Ising model on the breathing pyrochlore lattice, with J₁, J₂, J₃ and J₄

The infinite breathing pyrochlore lattice has sites (0,0,0), (2,2,0), (2,0,2), (0,2,2), repeated with periods (5,5,0), (5,0,5) and (0,5,5), with metric R² = x² + y² + z². Each site has a spin σ = ±1, and H = Σ J σᵢσⱼ, counting each pair once, with couplings labelled by symmetry class.

class | R² | example | pairs per site
1 | 8 | (0,0,0) to (2,2,0) | 3/2
2 | 18 | (−3,−3,0) to (0,0,0) | 3/2
3 | 38 | (0,0,0) to (5,−3,2) | 6
4 | 50 | (0,0,0) to (−5,5,0) | 3

Bound the ground-state energy per site, E₀, for (J₁, J₂, J₃, J₄) = (4, 2, 1, 1), (4, −1, −1, −1), (5, 4, 3, 2), (12, −5, −1, −1) and (3, 1, 1, 1).

With spatial averages C = ⟨σᵢσⱼ⟩, the energy per site is E = (3/2)J₁C₁ + (3/2)J₂C₂ + 6J₃C₃ + 3J₄C₄. An inequality that holds in every state of a small cluster can be averaged over all the cluster's symmetry images. That makes it a linear constraint on these moments in any configuration, periodic or not. Below, a, b, c, … are the values on a cluster's sites, in order, and brackets give the classes of their pairs. Each step adds a constraint that the last optimum violates, and minimizes E again. The steps were picked from a wider search, with the final certificate known.

For (4, 2, 1, 1), E = 6C₁ + 3C₂ + 6C₃ + 3C₄. Term by term, E ≥ −18 at the moments (C₁, C₂, C₃, C₄) = (−1, −1, −1, −1).
On the equilateral triangle a (0,0,0), b (2,2,0), c (2,0,2) [all pairs in class 1], ⟨(a+b+c)²⟩ = 3 + 6C₁ ≥ 1, as the sum is odd, so L₁ = 1 + 3C₁ ≥ 0. It was −2 at the last optimum; now linear programming gives E ≥ −14 at (−1/3, −1, −1, −1).
On the equilateral triangle a (−5,2,−3), b (0,0,0), c (−3,5,2) [all pairs in class 3], (a+b+c)² ≥ 1 gives L₂ = 1 + 3C₃ ≥ 0. It was −2; now E ≥ −10 at (−1/3, −1, −1/3, −1).
On (0,0,0), (−5,5,0), (−5,0,5) [all pairs in class 4], (a+b+c)² ≥ 1 gives L₃ = 1 + 3C₄ ≥ 0. It was −2; now E ≥ −8 at (−1/3, −1, −1/3, −1/3).
On (−3,0,−3), (−3,−3,0), (0,0,0) [all pairs in class 2], (a+b+c)² ≥ 1 gives L₄ = 1 + 3C₂ ≥ 0. It was −2; now E ≥ −6 at (−1/3, −1/3, −1/3, −1/3).
On a (0,−3,−3), b (0,0,0), c (2,2,0), d (5,−3,2), e (2,0,2) [bc, be, ce in class 1; ab, de in 2; ac, ae, bd, cd in 3; ad in 4], ⟨(a+b+c+d+e)²⟩ = 5 + 6C₁ + 4C₂ + 8C₃ + 2C₄ ≥ 1, so L₅ = 2 + 3C₁ + 2C₂ + 4C₃ + C₄ ≥ 0. It was −4/3; now E ≥ −4 at (−1/3, −1/3, 0, −1/3).
The certificate is E + 4 = (1/2)L₁ + (1/2)L₃ + (3/2)L₅, in which no term is negative. From above, a search of periodic cells suggests σ = −1 only at (0,−3,−3), (2,5,−3), (0,0,0), (−8,2,0), (5,5,0), (−3,7,0), (−8,0,2), (0,2,2), with periods (5,0,5), (5,10,−5), (−5,10,5) (16-site cell). Per cell 16 of 24, 16 of 24, 48 of 96 and 32 of 48 pairs are antiparallel, which matches the optimum, so E₀ = −4.
Relative to the ordering energy (a uniformly random configuration’s energy minus this one’s), 4, the gap went 350%, 250%, 150%, 100%, 50%, 0, and dropping one constraint reopens it to 25% (L₁), 25% (L₃) or 50% (L₅). For general couplings the multipliers are (J₁ − 3J₃)/2 on L₁, (2J₄ − J₃)/2 on L₃, (J₂ − 2J₃)/2 on L₄ and 3J₃/2 on L₅. Varying J₂ alone, the proof holds for J₂ ≥ 2.

For (4, −1, −1, −1), E = 6C₁ − (3/2)C₂ − 6C₃ − 3C₄. With L₁ to L₅, E ≥ −25/2 at (−1/3, 1, 1, 1).
On (5,−5,0), (0,0,0), (2,0,2) [bc in 1; ac in 3; ab in 4], (b+c−a)² ≥ 1 gives L₆ = 1 + C₁ − C₃ − C₄ ≥ 0. It was −4/3; now E ≥ −17/2 at (−1/3, 1, 1, −1/3).
On (−3,−3,0), (0,0,0), (2,0,2) [bc in 1; ab in 2; ac in 3], (b+c−a)² ≥ 1 gives L₇ = 1 + C₁ − C₂ − C₃ ≥ 0. It was −4/3; now E ≥ −13/2 at (−1/3, −1/3, 1, −1/3).
On (0,0,0), (2,2,0), (5,−3,2) [ab in 1; ac, bc in 3], (a+b−c)² ≥ 1 gives L₈ = 1 + C₁ − 2C₃ ≥ 0. It was −4/3; now E ≥ −11/2 at (−1/3, 1/3, 1/3, 1/3).
On a (0,−3,−3), b (7,−3,0), c (0,0,0), d (2,2,0), e (2,0,2) [cd, ce, de in 1; ac in 2; ad, ae, be in 3; bd in 4; ab, bc in a further class 5, with R² = 58], ⟨(c+d+e−a−b)²⟩ = 5 + 6C₁ − 2C₂ − 6C₃ − 2C₄ ≥ 1, so L₉ = 2 + 3C₁ − C₂ − 3C₃ − C₄ ≥ 0. It was −2/3; now E ≥ −9/2 at (−1/3, 1, −1/3, 1).
The certificate is E + 9/2 = (3/2)L₆ + (3/2)L₉. Take σ = +1 everywhere. Per cell 0 of 6, 0 of 6, 0 of 24 and 0 of 12 pairs are antiparallel, and the moments are (1, 1, 1, 1), so E₀ = −9/2.
Relative to the ordering energy, 9/2, the gap went 178%, 89%, 44%, 22%, 0, and dropping one constraint reopens it to 15% (L₆) or 22% (L₉).

For (5, 4, 3, 2), E = (15/2)C₁ + 6C₂ + 18C₃ + 6C₄. With L₁ to L₉, E ≥ −55/6 at (1/9, −1/3, −1/3, −1/3).
On a (0,−3,−3), b (5,2,−3), c (0,0,0), d (2,2,0), e (5,−3,2) [cd in 1; ac, bd in 2; ad, bc, ce, de in 3; ab, ae, be in 4], ⟨(a+b+c+d+e)²⟩ = 5 + 2C₁ + 4C₂ + 8C₃ + 6C₄ ≥ 1, so L₁₀ = 2 + C₁ + 2C₂ + 4C₃ + 3C₄ ≥ 0. It was −8/9; now E ≥ −17/2 at (−1/3, 1/3, −1/3, −1/3).
On a (0,0,0), b (−5,5,0), c (0,2,2), d (−3,5,2), e (−5,0,5) [ac, bd in 1; cd in 2; ad, bc, ce, de in 3; ab, ae, be in 4], ⟨(a+b+c+d+e)²⟩ = 5 + 4C₁ + 2C₂ + 8C₃ + 6C₄ ≥ 1, so L₁₁ = 2 + 2C₁ + C₂ + 4C₃ + 3C₄ ≥ 0. It was −2/3; now E ≥ −49/6 at (−1/9, −1/9, −1/3, −1/9).
The certificate is E + 49/6 = (5/3)L₂ + (15/8)L₅ + (7/8)L₁₀ + (1/2)L₁₁. Take σ = −1 only at (0,2,−8), (0,−5,−5), (2,−3,−5), (5,0,−5), (7,2,−5), (0,5,−5), (2,7,−5), (0,0,0), (−8,2,0), (5,5,0), (−3,7,0), (0,−8,2), (5,−3,2), (−8,0,2), (2,0,2), (0,2,2), (−3,5,2), (7,5,2), (5,7,2), (2,−5,7), (−3,0,7), (0,7,7), (0,0,10), (2,2,10), with periods (10,10,0), (10,−10,0), (5,0,15) (48-site cell). Per cell 40 of 72, 40 of 72, 192 of 288 and 80 of 144 pairs are antiparallel, which matches the optimum, so E₀ = −49/6.
Relative to the ordering energy, 49/6, the gap went 12%, 4.1%, 0, and dropping one constraint reopens it to 41% (L₂), 20% (L₅), 4.1% (L₁₀) or 4.1% (L₁₁). As C₂ = −1/9 − (2/9)L₂ + (1/4)L₅ + (7/12)L₁₀ − (2/3)L₁₁, any configuration within ε of E₀ has −1/9 − (4/3)ε ≤ C₂ ≤ −1/9 + (2/3)ε.

For (12, −5, −1, −1), E = 18C₁ − (15/2)C₂ − 6C₃ − 3C₄. With L₁ to L₁₁, E ≥ −29/2 at (−1/3, 1, −1/3, 1).
On (−3,0,−3), (0,0,0), (−5,5,0) [ab in 2; ac in 3; bc in 4], (a−b+c)² ≥ 1 gives L₁₂ = 1 − C₂ + C₃ − C₄ ≥ 0. It was −4/3; now E ≥ −12 at (−1/3, 2/3, 0, 1/3).
On a (0,−3,−3), b (−3,0,−3), c (−3,−3,0), d (0,0,0), e (2,2,0), f (2,0,2), g (0,2,2) [de, df, dg, ef, eg, fg in 1; ab, ac, ad, bc, bd, cd in 2; ae, af, be, bg, cf, cg in 3; ag, bf, ce in a further class 4′, with R² = 50], ⟨(a−b−c+2d+e+f+2g)²⟩ = 13 + 26C₁ − 6C₂ − 8C₃ ≥ 1, so L₁₃ = 6 + 13C₁ − 3C₂ − 4C₃ ≥ 0. It was −1/3; now E ≥ −861/74 at (−11/37, 25/37, 1/37, 13/37).
On (5,2,−3), (0,0,0), (5,5,0) [ac in 2; ab in 3; bc in 4′], (b+c−a)² ≥ 1 gives 1 − C₂ − C₃ + C₄′ ≥ 0. On a (−3,−3,0), b (0,0,0), c (2,2,0), d (2,0,2), e (0,2,2) [bc, bd, be, cd, ce, de in 1; ab in 2; ad, ae in 3; ac in 4′], ⟨(b+c+d+e−a)²⟩ = 5 + 12C₁ − 2C₂ − 4C₃ − 2C₄′ ≥ 1, so 2 + 6C₁ − C₂ − 2C₃ − C₄′ ≥ 0. Adding these two cancels C₄′ and leaves L₁₄ = 3 + 6C₁ − 2C₂ − 3C₃ ≥ 0. It was −8/37; now E ≥ −45/4 at (−1/3, 1/2, 0, 1/2).
The certificate is E + 45/4 = (15/16)L₁ + (9/16)L₉ + (39/16)L₁₂ + (9/4)L₁₄. Take σ = −1 only at (0,−3,−3), (−3,0,−3), (2,5,−3), (−3,−3,0), (0,0,0), (−8,2,0), (−5,5,0), (−8,0,2), (0,2,2), (−3,5,2), (5,7,2), (2,−3,5), (−5,0,5), (−3,2,5), (0,5,5), (5,2,7), with periods (10,10,0), (10,0,10), (0,10,10) (32-site cell). Per cell 32 of 48, 12 of 48, 96 of 192 and 24 of 96 pairs are antiparallel, which matches the optimum, so E₀ = −45/4.
Relative to the ordering energy, 45/4, the gap went 29%, 6.7%, 3.4%, 0, and dropping one constraint reopens it to 0.95% (L₁), 0.95% (L₉), 29% (L₁₂) or 3.4% (L₁₄). The simpler choice of σ = −1 only where y ≡ 0, 7 mod 10 (8-site cell) has moments (−1/3, 1, −1/3, −1/3), so the certificate's nonzero term is L₉ = 4/3, and it lies (9/16)·(4/3) = 3/4 above the lower bound.

For (3, 1, 1, 1), E = (9/2)C₁ + (3/2)C₂ + 6C₃ + 3C₄. With L₁ to L₁₄, E ≥ −17/5 at (−1/3, 1/5, −1/3, −1/15).
On a (0,−5,−5), b (2,−3,−5), c (−5,0,−5), d (−3,2,−5), e (2,−5,−3), f (0,−3,−3), g (−3,0,−3), k (−5,2,−3), l (−5,−5,0), m (−3,−3,0), o (0,0,0), p (2,2,0), r (−3,−5,2), s (−5,−3,2), t (2,0,2), u (0,2,2), add these lines, whose means follow the arrows:
  2(af + bf + cg + dg + ef + gk + lm + mr + ms + op + ot + ou) + ab + ae + be + cd + ck + dk + lr + ls + pt + pu + rs + tu → 36C₁
  2(fg + fm + fo + gm + go + mo) → 12C₂
  2(ag + am + bg + bo + cf + cm + df + do + em + eo + fl + fp + fr + ft + gl + gp + gs + gu + km + ko + mt + mu + or + os) → 48C₃
  2(ac + al + bd + bp + cl + dp + er + et + ks + ku + rt + su) → 24C₄
Over 2¹⁶ states the least sum is −24, so L₁₅ = 2 + 3C₁ + C₂ + 4C₃ + 2C₄ ≥ 0. It was −4/15; now E ≥ −3 at (−1/3, −1/3, 0, −1/3).
The certificate is E + 3 = (3/2)L₁₅. Take σ = −1 only where y ≡ 0, 7 mod 10 (8-site cell). Per cell 8 of 12, 0 of 12, 32 of 48 and 16 of 24 pairs are antiparallel, and the moments are (−1/3, 1, −1/3, −1/3), so E₀ = −3.
Relative to the ordering energy, 3, the gap went 13%, 0, and dropping one constraint reopens it to 13% (L₁₅). The simpler choice of σ = −1 only where y ≡ 2 mod 5 (4-site cell) has moments (−1/3, −1/3, −1/3, 1), so the certificate's nonzero term is L₁₅ = 4/3, and it lies (3/2)·(4/3) = 2 above the lower bound.

The searches whose results were kept took 0.8 s.